Freezing one spin at a time: a lower bound for an acyclic C₁₁H₁₃ cation in the Hubbard model

The neutral parent is C₁₁H₁₃, with the SMILES [CH2]C(=C)C=CC(C=C)=CC=C. Its 11 carbons, numbered in that order, have one π orbital each, and the 10 bonds are 1–2–3, 4–5–6–7–8, 9–10–11, 2–4 and 6–9. The Hamiltonian is H = −t Σ hᵢⱼ + U Σ nᵢ↑nᵢ↓, where hᵢⱼ = Σσ (c†ᵢσ cⱼσ + h.c.) hops along a bond. Here t = 1 and U = 1, so energies are in units of t.

We bound E₀, the lowest energy of this finite lattice model with 10 π electrons, from below using only 11×11 matrices.

Bounds are rounded outwards (lower ones down, upper ones up), unless marked “about”. Gaps and percentages come from the printed numbers.

The Hückel levels are ±2.091, ±1.756, ±1.291, ±0.871, ±0.342 and 0, so 10 free electrons close a shell below a gap of 0.342. Minimizing the one-body part and the interaction separately gives about −12.70. From above, the best determinant found gives −10.340 and a Lanczos vector of spin 0 over 213,444 determinants gives E₀ ≤ −10.567, a correlation energy of 0.227.

Every multiplet has a state with five electrons of each spin. Write H = H↑ + H↓, where H↑ has the up spins' one-body terms and half of the interaction. The down electrons don't move in H↑ (a Falicov–Kimball model), so its minimum is found by freezing them on five atoms, raising those by 0.5, and filling the lowest five levels. H↓ has the same minimum. There are 462 patterns, in 336 symmetry classes, and all were bounded in interval arithmetic in 0.03 s. These are the lowest eight and the highest two. A bond is cut if just one of its ends holds a frozen electron.

frozen on | equivalent patterns | bonds cut | moving electrons there | energy ≥
{1, 3, 4, 6, 8} | 1 | 8 | 1.45 | −5.4978
{1, 3, 4, 8, 10} | 1 | 7 | 1.47 | −5.4894
{1, 3, 7, 9, 11} | 1 | 7 | 1.50 | −5.4830
{1, 3, 6, 8, 10} | 1 | 8 | 1.51 | −5.4784
{1, 3, 4, 6, 10} | 1 | 9 | 1.52 | −5.4774
{1, 3, 5, 9, 11} | 1 | 7 | 1.53 | −5.4734
{1, 3, 4, 6, 7} | 1 | 7 | 1.54 | −5.4705
{1, 3, 4, 7, 10} | 1 | 8 | 1.54 | −5.4699
{4, 5, 6, 10, 11} | 1 | 4 | 2.36 | −5.1370
{6, 7, 8, 10, 11} | 1 | 3 | 2.37 | −5.1339

With {1, 3, 4, 6, 8} frozen, the filled levels are −1.888, −1.564, −1.208, −0.659 and −0.180, and the next is 0.500. Before rounding, the filled levels add up to the table's first energy, so E₀ ≥ 2×(−5.4978) = −10.9956. That closes 80% of the distance from −12.70 to the upper bound and leaves 189% of the correlation energy.

Nothing yet makes the frozen and the moving electrons share one density, as the two spins do at Sᶻ = 0 in any multiplet. Adding Σ wᵢ(nᵢ↑ − nᵢ↓) to H↑ and subtracting it from H↓ leaves H unchanged, and keeps the halves mirror images. A moving electron now pays wᵢ and a frozen one −wᵢ. The table gives mean densities per spin and atom for the pattern above, each rounded on its own, and tuned values of w, with w₁ = 0.

equivalent atoms | frozen | moving | trial state | w
1, 3 | 1 | 0.19 | 0.28 | 0
2 | 0 | 0.58 | 0.46 | 0.11
4 | 1 | 0.35 | 0.50 | 0.09
5 | 0 | 0.62 | 0.48 | 0.1
6 | 1 | 0.39 | 0.50 | 0.09
7 | 0 | 0.61 | 0.50 | 0.1
8 | 1 | 0.34 | 0.50 | 0.09
9 | 0 | 0.64 | 0.49 | 0.08
10 | 0 | 0.49 | 0.50 | 0.1
11 | 0 | 0.62 | 0.49 | 0.08

lowest patterns now | bonds cut | filled levels' sum ≥ | Σw over the pattern | energy ≥
{1, 5, 7, 9, 11} | 8 | −4.9931 | 0.36 | −5.3531
{1, 2, 5, 9, 11} | 7 | −4.9820 | 0.37 | −5.3520
{1, 2, 5, 7, 11} | 7 | −4.9601 | 0.39 | −5.3501
{1, 2, 5, 8, 10} | 7 | −4.9488 | 0.4 | −5.3488
{1, 2, 5, 7, 10} | 8 | −4.9369 | 0.41 | −5.3469
{1, 4, 6, 8, 10} | 9 | −4.9754 | 0.37 | −5.3454

So E₀ ≥ 2×(−5.3531) = −10.7062, and the gap shrinks by 68%, to 61% of the correlation energy. For other U and electron numbers N the same steps give:

U | N | a lowest pattern at w = 0 | bonds cut | E₀ ≥ | with tuned w | E₀ ≤ (determinant)
−4 | 10 | {2, 5, 7, 9, 11} | 10 | −26.711 | −26.501 | −24.658
0.5 | 10 | {1, 3, 4, 6, 8} | 8 | −11.781 | −11.617 | −11.519
2 | 10 | {1, 3, 4, 6, 8} | 8 | −9.742 | −9.332 | −8.308
4 | 10 | {1, 3, 4, 6, 8} | 8 | −8.022 | −7.498 | −5.502
8 | 10 | {1, 3, 4, 8, 10} | 7 | −6.300 | −5.732 | −3.494
16 | 10 | {1, 3, 4, 8, 11} | 6 | −5.060 | −4.597 | −2.556
1 | 8 | {1, 3, 4, 11} | 5 | −11.150 | −10.672 | −10.468
1 | 12 | {2, 5, 7, 9, 10, 11} | 8 | −9.996 | −9.707 | −9.340